Ground-state phase diagram of the 4-state Potts model on the fcc lattice

The infinite fcc lattice consists of the integer points (x, y, z) with x + y + z even, with metric R² = x² + y² + z². Each site has one of 4 colours s, and H = Σ J δ(sᵢ, sⱼ), counting each pair once, with couplings labelled by symmetry class.

class | R² | example | pairs per site
1 | 2 | (0,0,0) to (1,1,0) | 6
2 | 4 | (0,0,0) to (2,0,0) | 3

Bound the ground-state energy per site, E₀, for all real J₁ and J₂.

With spatial averages P = ⟨δ(sᵢ, sⱼ)⟩, the energy per site is E = 6J₁P₁ + 3J₂P₂. An inequality that holds in every state of a small cluster can be averaged over all the cluster's symmetry images. That makes it a linear constraint on these moments in any configuration, periodic or not. Below, a, b, c, … are the values on a cluster's sites, in order, and brackets give the classes of their pairs.

On the right triangle a (0,0,0), b (2,0,0), c (1,1,0) [ac, bc in class 1; ab in 2], weights 1, 1, −1 give ⟨Σ N²⟩ = 3 − 4P₁ + 2P₂ ≥ 1, or L₁ = 1 − 2P₁ + P₂ ≥ 0. Here N is the total weight of the sites of one colour, and 4 integers with a given sum have the least Σ N² when as equal as possible.
On the regular octahedron a (1,0,−1), b (1,−1,0), c (0,0,0), d (2,0,0), e (1,1,0), f (1,0,1) [ab, ac, ad, ae, bc, bd, bf, ce, cf, de, df, ef in 1; af, be, cd in 2], unit weights give ⟨Σ N²⟩ = 6 + 24P₁ + 6P₂ ≥ 4+4+1+1, or L₂ = −2 + 12P₁ + 3P₂ ≥ 0.

These, with the obvious P₁ ≥ 0, P₂ ≥ 0 and 1 − P₂ ≥ 0, enclose a polygon with 5 vertices. As E is linear, its least value at a vertex bounds E₀ from below.

vertex | k with Lₖ = 0 | P₁ | P₂ | E
I | 1 | 1 | 1 | 6J₁ + 3J₂
II | 1 | 1/2 | 0 | 3J₁
III | 2 | 1/6 | 0 | J₁
IV | – | 0 | 1 | 3J₂
V | 2 | 0 | 2/3 | 2J₂

Periodic structures realize these:
I: colour 1 everywhere.
II: colour 1 where x + y − z ≡ 0 mod 4; otherwise colour 2 (2-site cell).
III: colour 1 at (0,0,0); colour 2 at (1,1,0); colour 3 at (0,1,1); otherwise colour 4, with periods (1,0,1), (1,2,−1), (−1,2,1) (4-site cell).
IV: colour 1 at (0,0,0); colour 2 at (1,0,1); colour 3 at (1,1,0); otherwise colour 4, with periods (2,0,0), (0,2,0), (0,0,2) (4-site cell).
V: colour 1 where 2x + z ≡ 0 mod 4; colour 2 for 2; colour 3 for 1; otherwise colour 4 (4-site cell).

As all 5 are realized, the bound is always exact. A realized vertex is a ground state wherever no adjacent vertex (in brackets) is lower:
I: J₁ + J₂ ≤ 0 (II), J₁ ≤ 0 (IV).
II: J₁ + J₂ ≥ 0 (I), J₁ ≤ 0 (III).
III: J₁ ≥ 0 (II), 2J₂ ≥ J₁ (V).
IV: J₁ ≥ 0 (I), J₂ ≤ 0 (V).
V: J₁ ≥ 2J₂ (III), J₂ ≥ 0 (IV).

The last table starts from the box in which each moment has its own range, and admits the Lₖ by cluster size. It counts the region's vertices and those that a structure realizes. The searches whose results were kept took under 0.01 s, with candidate clusters and inequalities already listed.

inequalities | vertices | realized | relative area
none | 4 | 2 | 1.44
up to 3 sites | 4 | 3 | 1.08
up to 6 sites | 5 | 5 | 1.00